Is there a gap in a qutrit chain with the moves 10 ↔ 20 and 11 ↔ 12?

Each site of an infinite chain has the states |0⟩, |1⟩, |2⟩, and H = Σhᵢ, where hᵢ acts on 2 consecutive sites as P₁ + P₂, with orthogonal projectors on
P₁: |10⟩ − |20⟩
P₂: |11⟩ − |12⟩
Bound Δ, the infimum of the positive spectrum over all finite defects and domain walls between zero-energy states.

All bounds are rounded outwards (lower ones down, upper ones up). The percentage width comes from the printed bounds, as does the percentage after “at least”, which is rounded down.

The moves conserve the count N(1) + N(2). Up to period 3, the repeating patterns on which no term acts are 0 and 2.

Upper bounds. H maps a finite defect in such patterns only to other shapes and positions of it, and any positive level among these is at least Δ. A search of hundreds of defects for low levels gave these examples:
- …000 11 000… and …000 12 000… form a closed class, which stays in place. On it H = [[1,−1], [−1,1]]. Here there is 1 zero mode, and the next level is 2.
- …222 000… and …222 1 000… form a closed class, which stays in place. On it 2H = [[1,−1], [−1,1]]. Here there is 1 zero mode, and the next level is 1.
- …000 111111 000… belongs to a closed class of 32 shapes, which stays in place. Here there is 1 zero mode, and the next level is at most 0.1003.
- …000 1 222… reaches more than 1000 shapes. Keeping 3, 10, 40, 200, 1000 of them, always adding the narrowest neighbour (widths up to 3, 5, 7, 9, 11), and minimizing ⟨H²⟩/⟨H⟩, which ignores zero modes, gives Δ ≤ 0.260, 0.125, 0.0785, 0.0580, 0.0494.

On 3 sites, h₁+h₂ splits the strings on which it acts into connected classes:
010 020 (and 6 more with this spectrum): [[1,−1], [−1,1]]/2, eigenvalues 0, 1
110 120: [[1,−1], [−1,1]], eigenvalues 0, 2
111 112 121 122: [[2,−1,−1,0], [−1,2,0,−1], [−1,0,1,0], [0,−1,0,1]]/2, characteristic polynomial x(x − 1)(2x² − 4x + 1), eigenvalues 0, (2 − √2)/2, 1, (2 + √2)/2

Lower bounds. Let εₘ be the least nonzero level of m consecutive terms with open ends. Terms more than 1 apart commute, so their products are ≥ 0, and ‖h‖ ≤ 1. Squaring the block and adding its translates, as Knabe did, then gives Δ ≥ (mεₘ − 1)/(m − 1), which no length below makes positive. More flexibly, a semidefinite program makes Σᵢⱼhᵢhⱼ/(m − |i − j|) − γΣhᵢ/m + Y⊗1 − 1⊗Y ≥ 0 on the block, where Y acts on the excited states of m − 1 terms, within each class of strings that they connect. Over all translates Y cancels and only distant products are missing, so H² ≥ γH and Δ ≥ γ.
m | largest matrix | εₘ ≥ | in the class of | unknowns in Y | γ | seconds
2 | 4 | 0.2928 | 111 | 2 | fails (≈ −0.41) | 0.02
3 | 8 | 0.1453 | 1111 | 14 | fails (≈ −0.035) | 0.03
4 | 16 | 0.1002 | 11111 | 80 | 0.00418 | 0.4
5 | 32 | 0.0781 | 111111 | 412 | 0.0202 | 1
6 | 64 | 0.0659 | 1111111 | 2014 | 0.0268 | 7
7 | 128 | 0.0582 | 11111111 | – | not run | 0.4
8 | 256 | 0.0530 | 111111111 | – | not run | 1

What mattered at m = 5. Each version of that inequality is limited by a worst block state (uncertified), whose products at distance 0, 1, … add up to about the best γ, in units of its energy. With Y = 0 it has 10, 26, 28, 26, 10% of its energy on successive terms, whereas Y forces equal shares.
version | % of its energy in the leading parts of h | products by distance | γ
Y = 0 | P₂: 100 | 1.000, −1.231, 0.109, 0.007, 0.001 | none
no products beyond distance 1 | P₂: 100 | 1.000, −1.176 | none
full | P₂: 100 | 1.0000, −1.0866, 0.0945, 0.0101, 0.0022 | 0.0202

So 0.0268 ≤ Δ ≤ 0.0494, a width of 46% of the upper bound. The level ε₈ exceeds Δ by at least 7.2%.